A ring of 14 squares around 1/4 of a flux quantum

· A B C ·
D E ○ F G
H ○ ○ ○ I
J K L M N

A flux f = 1/4 threads the hole ○, and the lettered unit squares are field-free, with Neumann walls. Bound the lowest eigenvalue λ₁ of the continuum magnetic Laplacian.

Bounds, including those on the difference between two levels, are rounded outwards (lower ones down, upper ones up). Gaps and that difference come from the printed bounds.

For an upper bound, let ψ have constant modulus, and let its phase change only across the strips from the hole to the outside: B, H, I, K, L and M of length 1; AE, CF, DE and FG of length 2. They cross at right angles in E and F, and add like resistors, to Σ1/length = 8, so λ₁ ≤ (π/2)²/(14×8) ≤ 0.0221.

From below, split ψ into its means on the squares and a remainder, which costs at least π². That gives 1/λ₁ ≤ 1/a + 1/π², where a is the lowest level of the squares' graph Laplacian, with the phase π/2 on JK. Less 0.0125, that matrix has these Gaussian pivots:

square | neighbours | diagonal | pivot
A | B E | 1.9875 | 1.988
B | A C | 1.9875 | 1.484
C | B F | 1.9875 | 1.314
D | E H | 1.9875 | 1.988
E | A D | 1.9875 | 0.723
F | C G | 1.9875 | 1.134
G | F I | 1.9875 | 1.106
H | D J | 1.9875 | 1.083
I | G N | 1.9875 | 1.064
J | H K | 1.9875 | 1.048
K | J L | 1.9875 | 1.033
L | K M | 1.9875 | 1.020
M | L N | 1.9875 | 1.007
N | I M | 1.9875 | 0.0011

All 14 are positive, so a > 0.0125 and λ₁ ≥ 0.0124. On Crouzeix–Raviart triangles of diameter h:

h | edges | Liu's bound | linear Ritz | gap/Ritz | time
1 | 98 | 0.0146 | 0.0188 | 22% | 20 ms
1/2 | 364 | 0.0155 | 0.0172 | 9.9% | 30 ms
1/4 | 1400 | 0.01598 | 0.01664 | 4.0% | 60 ms
1/8 | 5488 | 0.01616 | 0.01643 | 1.6% | 0.2 s

Given Liu's bound on a higher level, Lehmann–Goerisch with quartic elements encloses two.

f | graph bound | given | λ₁ | λ₂ | strips' bound
1/12 | 0.00138 | λ₃ ≥ 0.299 | 0.001812 to 0.001813 | 0.2166 to 0.2167 | π²/4032 ≤ 0.00245
1/6 | 0.00558 | λ₃ ≥ 0.344 | 0.007247 to 0.007249 | 0.1800 to 0.1801 | π²/1008 ≤ 0.00980
1/4 | 0.0124 | λ₃ ≥ 0.394 | 0.01629 to 0.01630 | 0.1463 to 0.1464 | π²/448 ≤ 0.0221
1/3 | 0.0222 | λ₃ ≥ 0.447 | 0.02890 to 0.02891 | 0.1160 to 0.1161 | π²/252 ≤ 0.0392
5/12 | 0.0346 | λ₃ ≥ 0.502 | 0.04495 to 0.04496 | 0.08933 to 0.08934 | 25π²/4032 ≤ 0.0612
1/2 | 0.0498 | λ₃ ≥ 0.554 | 0.06057 to 0.06058 | 0.07015 to 0.07017 | π²/112 ≤ 0.0882

At f = 1/2 they avoid crossing by 0.00957 to 0.00960, and the lower quartic state has these probabilities, in percent and uncertified:

   · 12.7 13.1 12.7    ·
 9.2 11.2    ○ 11.2  9.2
 6.0    ○    ○    ○  6.0
 3.2  1.1  0.1  1.1  3.2